Energy bounds for the spin-½ XX chain with bonds from the substitution A → ABBB, B → AA

An infinite chain has spins Sₙ of length ½ (ħ = 1). A bond of type A adds 0.25 (SˣₙSˣₙ₊₁ + SʸₙSʸₙ₊₁) to H, and one of type B adds SˣₙSˣₙ₊₁ + SʸₙSʸₙ₊₁. The letters are those of the infinite word that A → ABBB, B → AA generates. Bound the ground-state energy per site, e.

Bounds are rounded outwards (lower ones down, upper ones up). Gaps come from the printed bounds.

The word begins ABBBAAAAAAABBBABBBABBBAB. The letter counts transform by [[1, 2], [3, 0]], with leading eigenvalue 3, so A and B have frequencies 1/2 and 1/2. Counting longer words in the substituted ones gives theirs likewise. Share each term equally among the windows of three spins that hold it. H is the sum of the windows' operators, so e is at least the mean of their lowest levels.

bonds | frequency | operator | lowest level
AA | 1/3 | 0.125 (Sˣ₁Sˣ₂ + Sʸ₁Sʸ₂) + 0.125 (Sˣ₂Sˣ₃ + Sʸ₂Sʸ₃) | −√2/16 ≈ −0.0884
AB | 1/6 | 0.125 (Sˣ₁Sˣ₂ + Sʸ₁Sʸ₂) + 0.5 (Sˣ₂Sˣ₃ + Sʸ₂Sʸ₃) | −√17/16 ≈ −0.2577
BA | 1/6 | 0.5 (Sˣ₁Sˣ₂ + Sʸ₁Sʸ₂) + 0.125 (Sˣ₂Sˣ₃ + Sʸ₂Sʸ₃) | −√17/16 ≈ −0.2577
BB | 1/3 | 0.5 (Sˣ₁Sˣ₂ + Sʸ₁Sʸ₂) + 0.5 (Sˣ₂Sˣ₃ + Sʸ₂Sʸ₃) | −√2/4 ≈ −0.3536

So e ≥ −0.2333.

On four spins equal shares give −0.2379. Shares may depend on the word, if they still add up along the chain. These optimized and rounded ones do better:

bonds | frequency | operator | lowest level
AAA | 5/18 | 0.1 (Sˣ₁Sˣ₂ + Sʸ₁Sʸ₂) + 0.1 (Sˣ₂Sˣ₃ + Sʸ₂Sʸ₃) + 0.05 (Sˣ₃Sˣ₄ + Sʸ₃Sʸ₄) | −√13/40 ≈ −0.0901
AAB | 1/18 | 0.1 (Sˣ₁Sˣ₂ + Sʸ₁Sʸ₂) + 0.2 (Sˣ₂Sˣ₃ + Sʸ₂Sʸ₃) + 0.2 (Sˣ₃Sˣ₄ + Sʸ₃Sʸ₄) | −√13/20 ≈ −0.1803
ABB | 1/6 | 0.5 (Sˣ₂Sˣ₃ + Sʸ₂Sʸ₃) + 0.3 (Sˣ₃Sˣ₄ + Sʸ₃Sʸ₄) | −√34/20 ≈ −0.2915
BAA | 1/18 | 0.2 (Sˣ₁Sˣ₂ + Sʸ₁Sʸ₂) + 0.1 (Sˣ₂Sˣ₃ + Sʸ₂Sʸ₃) + 0.05 (Sˣ₃Sˣ₄ + Sʸ₃Sʸ₄) | −√29/40 ≈ −0.1346
BAB | 1/9 | 0.2 (Sˣ₁Sˣ₂ + Sʸ₁Sʸ₂) + 0.2 (Sˣ₂Sˣ₃ + Sʸ₂Sʸ₃) + 0.2 (Sˣ₃Sˣ₄ + Sʸ₃Sʸ₄) | −√5/10 ≈ −0.2236
BBA | 1/6 | 0.3 (Sˣ₁Sˣ₂ + Sʸ₁Sʸ₂) + 0.5 (Sˣ₂Sˣ₃ + Sʸ₂Sʸ₃) + 0.05 (Sˣ₃Sˣ₄ + Sʸ₃Sʸ₄) | −√149/40 ≈ −0.3052
BBB | 1/6 | 0.3 (Sˣ₁Sˣ₂ + Sʸ₁Sʸ₂) + 0.4 (Sˣ₂Sˣ₃ + Sʸ₂Sʸ₃) + 0.3 (Sˣ₃Sˣ₄ + Sʸ₃Sʸ₄) | −√13/10 ≈ −0.3606

So e ≥ −0.2270.

On five spins equal shares give −0.2248. These optimized and rounded ones do better:

bonds | frequency | operator | lowest level
AAAA | 2/9 | 0.04 (Sˣ₁Sˣ₂ + Sʸ₁Sʸ₂) + 0.08 (Sˣ₂Sˣ₃ + Sʸ₂Sʸ₃) + 0.08 (Sˣ₃Sˣ₄ + Sʸ₃Sʸ₄) + 0.05 (Sˣ₄Sˣ₅ + Sʸ₄Sʸ₅) | −0.0835
AAAB | 1/18 | 0.04 (Sˣ₁Sˣ₂ + Sʸ₁Sʸ₂) + 0.08 (Sˣ₂Sˣ₃ + Sʸ₂Sʸ₃) + 0.04 (Sˣ₃Sˣ₄ + Sʸ₃Sʸ₄) + 0.02 (Sˣ₄Sˣ₅ + Sʸ₄Sʸ₅) | −√37/100 ≈ −0.0608
AABB | 1/18 | 0.04 (Sˣ₁Sˣ₂ + Sʸ₁Sʸ₂) + 0.04 (Sˣ₂Sˣ₃ + Sʸ₂Sʸ₃) + 0.08 (Sˣ₃Sˣ₄ + Sʸ₃Sʸ₄) + 0.04 (Sˣ₄Sˣ₅ + Sʸ₄Sʸ₅) | −(1 + √6)/50 ≈ −0.0690
ABBB | 1/6 | 0.12 (Sˣ₁Sˣ₂ + Sʸ₁Sʸ₂) + 0.62 (Sˣ₂Sˣ₃ + Sʸ₂Sʸ₃) + 0.46 (Sˣ₃Sˣ₄ + Sʸ₃Sʸ₄) + 0.28 (Sˣ₄Sˣ₅ + Sʸ₄Sʸ₅) | −0.5146
BAAA | 1/18 | 0.02 (Sˣ₁Sˣ₂ + Sʸ₁Sʸ₂) + 0.04 (Sˣ₂Sˣ₃ + Sʸ₂Sʸ₃) + 0.1 (Sˣ₃Sˣ₄ + Sʸ₃Sʸ₄) + 0.05 (Sˣ₄Sˣ₅ + Sʸ₄Sʸ₅) | −√205/200 ≈ −0.0716
BABB | 1/9 | 0.1 (Sˣ₃Sˣ₄ + Sʸ₃Sʸ₄) + 0.04 (Sˣ₄Sˣ₅ + Sʸ₄Sʸ₅) | −√29/100 ≈ −0.0539
BBAA | 1/18 | 0.04 (Sˣ₁Sˣ₂ + Sʸ₁Sʸ₂) + 0.08 (Sˣ₂Sˣ₃ + Sʸ₂Sʸ₃) + 0.04 (Sˣ₃Sˣ₄ + Sʸ₃Sʸ₄) + 0.03 (Sˣ₄Sˣ₅ + Sʸ₄Sʸ₅) | −0.0647
BBAB | 1/9 | 0.04 (Sˣ₁Sˣ₂ + Sʸ₁Sʸ₂) + 0.1 (Sˣ₂Sˣ₃ + Sʸ₂Sʸ₃) | −√29/100 ≈ −0.0539
BBBA | 1/6 | 0.28 (Sˣ₁Sˣ₂ + Sʸ₁Sʸ₂) + 0.46 (Sˣ₂Sˣ₃ + Sʸ₂Sʸ₃) + 0.62 (Sˣ₃Sˣ₄ + Sʸ₃Sʸ₄) + 0.13 (Sˣ₄Sˣ₅ + Sʸ₄Sʸ₅) | −0.5162

So e ≥ −0.2172.

From above, cut the chain into blocks in symmetrized ground states, so that cut bonds average to zero. For example, open blocks have ground energies −0.125 for A, −0.500 for B, −0.280 for AAA, −0.637 for AAB, −0.800 for ABB, −1.008 for BAB and −1.118 for BBB. Optimized cuts give e ≤ −0.187 for blocks of up to 2 spins, −0.2087 for 4, −0.2105 for 6, −0.2111 for 8, −0.2119 for 10, −0.2121 for 12 and −0.2123 for 14. With up to six, the main blocks are BBB (67% of the spins) and AAAAA (33%). After 6 substitutions A and B become blocks of 862 and 596 spins that tile the chain with the frequencies of A and B. On them, matrix-product states of bond dimension 16 have energies of at most −175.19 and −135.61, so the mean energy over the mean length gives e ≤ −0.2131.

In the optimized lower bounds below, each window may pass to the next any operator on their common spins, which can beat the shares printed above. A gap is the distance to −0.2131, as a fraction of |e| ≈ 0.2131.

spins | words | equal shares | gap | optimized | gap | time
3 | 4 | −0.2333 | 9.5% | −0.2333 | 9.5% | 0.1 s
4 | 7 | −0.2379 | 12% | −0.226 | 6.1% | 0.5 s
5 | 9 | −0.2248 | 5.5% | −0.2167 | 1.7% | 0.9 s
6 | 11 | −0.227 | 6.5% | −0.2163 | 1.5% | 3 s

Hence −0.2163 ≤ e ≤ −0.2131. The lower bound comes from the optimized windows of six spins in this table, by a separate certificate that is not printed.